Exactly solvable pieces for the spin-2 Heisenberg model on the body-centred cubic lattice

Spins 2 sit on the infinite body-centred cubic lattice. Its 3D cell has one site (A), and A(1,0,0) is A shifted by (1,0,0) cells. Each cell's four bonds are equivalent, with J = 1: A–A(1,0,0), A–A(0,1,0), A–A(0,0,1), A–A(1,1,1).
H = Σ J Sᵢ·Sⱼ counts each bond once, with ħ = 1. Bound the ground-state energy per site, e.

Decimal bounds are rounded outwards (lower ones down, upper ones up). Gaps and percentages come from the printed numbers.

Let c be the mean of ⟨S·S⟩ over the bonds. There are 4 bonds per site, so e = 4c. An operator inequality on a small piece, averaged over its symmetry copies, constrains c in any state. Minimizing e under such constraints gives a lower bound. A piece's sites are numbered as listed, and a sum of spins shares its letter with its quantum number.

Single bonds allow −6 ≤ c ≤ 4, so e ≥ −24, with the optimum c = −6.

Stars.
(a) On the eight-arm star {A, A(1,0,0), A(−1,0,0), A(0,1,0), A(0,−1,0), A(0,0,1), A(0,0,−1), A(1,1,1), A(−1,−1,−1)}, K = S₂+…+S₉ and T = S₁+K give S₁·K = (1/2)T(T+1) − (1/2)K(K+1) − 3, with minimum −34 at (K, T) = (16, 14) (next −32 at (15, 13), then −30 at (14, 12)). Its eight bonds give 8c ≥ −34, which the last optimum's −48 violates.
By (a), e = (1/2)(8c) ≥ −17, now at c = −17/4.

Complete multipartite pieces.
(b) On the complete bipartite graph of 2 + 4 sites {A, A(1,1,0), A(1,0,0), A(0,1,0), A(0,0,−1), A(1,1,1)}, K = S₁+S₂, L = S₃+S₄+S₅+S₆ and T = K+L give K·L = (1/2)T(T+1) − (1/2)L(L+1) − (1/2)K(K+1), with minimum −36 at (K, L, T) = (4, 8, 4) (next −32 at (4, 7, 3)). Its eight bonds give 8c ≥ −36, which the last optimum's −34 satisfies.
They gain nothing, as c = −17/4 still satisfies the one inequality kept for these pieces.

Trial states give upper bounds.
Put A up, reversing with each step along the first, second or third axis. Then 4 of 4 bonds are antiparallel, so c = −4 and e ≤ −16.
On each antiparallel bond, with i up and j down, now apply exp(−2iθ SˣᵢSʸⱼ), and write s = sin θ, u = cos θ. These gates commute, and a partner of spin S shortens a site's mean spin by u^(2S). Summing 2S over a site's partners gives m = 32. With g = uᵐ⁻¹, a gated bond's ⟨S·S⟩ is multiplied by gᵢgⱼ + s(gᵢ + gⱼ):
  c = −4u⁶² − 8su³¹
At s = 0.03, c ≈ −4.12657 and e ≤ −16.5062.

Each row keeps the pieces above it, except in the last column. Gaps run from the exact fractions above to the −16.5062 of the gated state, relative to its magnitude.
pieces added | inequalities kept for these pieces (the strongest for each left side) | e ≥ | gap | e ≥ from these and single bonds
single bonds | 2 | −24.0000 | 45% | −24.0000
stars | 1 | −17.0000 | 3.0% | −17.0000
complete multipartite pieces | 1 | −17.0000 | 3.0% | −18.0000
The last column also rests on:
  for complete multipartite pieces, e = (1/2)(8c) ≥ −18

So −17.0000 ≤ e ≤ −16.5062.